The first gap of a non-separable two-dimensional optical lattice, without searching the zone

An atom in the infinite continuum has H = −(∂x² + 2∂y²) + V, of period 2π in each coordinate, with

V = −0.8 C₁ − C₂ + 0.3 C₃ − 0.4 C₄ + 0.2 C₅
C₁ = cos x
C₂ = cos y
C₃ = cos x cos y
C₄ = cos 2y
C₅ = cos 2x cos y

All quantities are dimensionless, and Eₙ(k) is the nth Bloch level. Bound Δ = min E₂(k) − max E₁(k).

Bounds are rounded outwards (lower ones down, upper ones up). Percentages and bounds on Δ come from the printed numbers.

First compare with separable potentials. For factors in [−1, 1], a product falls short of 1 by at most the sum of their shortfalls, and is at most the mean of their squares. Both bounds are exact at the origin:

−1 + cos x + cos y ≤ C₃ ≤ 1/2 + (1/4) cos 2x + (1/4) cos 2y
−1 + cos 2x + cos y ≤ C₅ ≤ 1/2 + (1/4) cos 4x + (1/4) cos 2y
V ≥ V₋ = −0.5 − 0.5 cos x + 0.2 cos 2x − 0.5 cos y − 0.4 cos 2y
V ≤ V₊ = 0.25 − 0.8 cos x + 0.075 cos 2x + 0.05 cos 4x − cos y − 0.275 cos 2y

Their bands are sums of one-dimensional bands, whose edges are periodic or antiperiodic levels. Leaving out the constants:

axis | V₋: band 1 starts above | V₋: band 2 starts above | V₊: band 1 ends below
x | −0.105 | 0.432 | −0.203
y | −0.081 | 0.745 | −0.091

So E₁ ≤ 0.25 − 0.203 − 0.091 = −0.044 and, exciting along x, E₂ ≥ −0.5 + 0.432 − 0.081 = −0.149. These bounds overlap, so they don't decide whether there is a gap.

Next put walls at x, y = ±π. Every Bloch state is allowed by free (Neumann) walls, and every state within hard (Dirichlet) walls obeys any Bloch condition. So at all k, E₂ is at least the second free level N₂, and E₁ at most the first hard level D₁. The box's states separate by parity. Term by term V ≥ −(0.8×1 + 1×1 + 0.3×1 + 0.4×1 + 0.2×1) = −2.7, and subdividing the cell proves V ≥ v = −1.76.

The factor cosⁿ(x/2) vanishes on the walls, and has ⟨−∂x²⟩ = n²/(8n − 4) and ⟨cos hx⟩ = n!²/[(n − h)!(n + h)!]. The product with n = 1 and 2 has kinetic energy 1/4 + 2/3, and ⟨C₁⟩ = 1/2, ⟨C₂⟩ = 2/3, ⟨C₃⟩ = 1/3, ⟨C₄⟩ = 1/6 and ⟨C₅⟩ = 0. So D₁ ≤ −0.116.

N₂ is the least of the second all-even free level and the other parities' lowest ones. To see how one is bounded, take the lowest that is odd only in x.

function | kinetic energy t | mean square
f₁ = sin(x/2) | 0.25 | 1/2
f₂ = sin(3x/2) | 2.25 | 1/2
f₃ = sin(x/2) cos y | 2.25 | 1/4
f₄ = sin(3x/2) cos y | 4.25 | 1/4
f₅ = sin(5x/2) | 6.25 | 1/2
f₆ = sin(5x/2) cos y | 8.25 | 1/4
f₇ = sin(x/2) cos 2y | 8.25 | 1/4
f₈ = sin(3x/2) cos 2y | 10.25 | 1/4
f₉ = sin(5x/2) cos 2y | 14.25 | 1/4
f₁₀ = sin(x/2) cos 3y | 18.25 | 1/4

C₁f₁ = −(1/2) f₁ + (1/2) f₂
C₂f₁ = f₃
C₃f₁ = −(1/2) f₃ + (1/2) f₄
C₄f₁ = f₇
C₅f₁ = −(1/2) f₄ + (1/2) f₆
Vf₁ = 0.4 f₁ − 0.4 f₂ − 1.15 f₃ + 0.05 f₄ + 0.1 f₆ − 0.4 f₇
C₁f₃ = −(1/2) f₃ + (1/2) f₄
C₂f₃ = (1/2) f₁ + (1/2) f₇
C₃f₃ = −(1/4) f₁ + (1/4) f₂ − (1/4) f₇ + (1/4) f₈
C₄f₃ = (1/2) f₃ + (1/2) f₁₀
C₅f₃ = −(1/4) f₂ + (1/4) f₅ − (1/4) f₈ + (1/4) f₉
Vf₃ = −0.575 f₁ + 0.025 f₂ + 0.2 f₃ − 0.4 f₄ + 0.05 f₅ − 0.575 f₇ + 0.025 f₈ + 0.05 f₉ − 0.2 f₁₀

Orthogonal to f₁ and f₃, H ≥ t + v ≥ 2.25 − 1.76 = 0.49. So E = 0.01 is a lower bound if the Schur complement of H − E on f₁ and f₃ is nonnegative. Each other function lowers that by at most the product of its couplings over t + v − E, which leaves 1/2 × [[a, b], [b, c]], with
a = 0.64 − 0.16/0.48 − 0.00125/2.48 − 0.085/6.48 ≥ 0.293
c = 1.22 − 0.000625/0.48 − 0.08/2.48 − 0.0025/4.48 − 0.1653125/6.48 − 0.0003125/8.48 − 0.00125/12.48 − 0.02/16.48 ≥ 1.159
|b| = |−0.575 + 0.01/0.48 + 0.01/2.48 − 0.115/6.48| ≤ 0.568
As a > 0 and ac ≥ b², this level is at least 0.01. That is above the −0.149 from V₋.

In large bases of sines and cosines, Ritz's method and a Schur complement, with V ≥ −1.76 on the omitted functions, give:

walls | first function | its energy | lowest level | second level
free | 1 | 0 | [−0.458, −0.457] | [0.897, 0.898]
free | sin(y/2) | 1 | [0.616, 0.617] | –
free | sin(x/2) | 0.65 | [0.22825, 0.22826] | –
free | sin(x/2) sin(y/2) | 1.725 | [1.566, 1.567] | –
hard | cos(x/2) cos(y/2) | −0.075 | [−0.19400, −0.19399] | –

So N₂ ≥ 0.22825, from the sin(x/2) level, D₁ ≤ −0.19399, and Δ ≥ 0.42224. Conversely, E₂ ≤ 0.22826 at k = (1/2, 0) and E₁ ≥ −0.19400 at (1/2, 1/2), so Δ ≤ 0.42226. Reflected in the walls, a box's states are Bloch states, and here the walls lose nothing within the precision. Smaller bases, with at least one function for each level, fall short of that upper bound on Δ as follows.

kinetic energy up to | free functions | N₂ ≥ | D₁ ≤ | Δ ≥ | relative shortfall | time
1 | 5 | −0.56 | −0.07 | −0.49 | 216% | 15 ms
2.5 | 9 | 0.20 | −0.07 | 0.27 | 36% | 73 ms
5 | 16 | 0.219 | −0.188 | 0.407 | 3.6% | 12 ms
10 | 28 | 0.2279 | −0.1884 | 0.4163 | 1.4% | 15 ms
20 | 51 | 0.22825 | −0.19393 | 0.42218 | 0.019% | 48 ms
40 | 98 | 0.22825 | −0.19399 | 0.42224 | 0.0047% | 69 ms

Moving one pair of walls to 0 and 2π gives N₂ ≥ −0.395 and D₁ ≤ 0.364 for x; N₂ ≥ −0.267 and D₁ ≤ 0.65 for y. Each of these fails to separate the bands.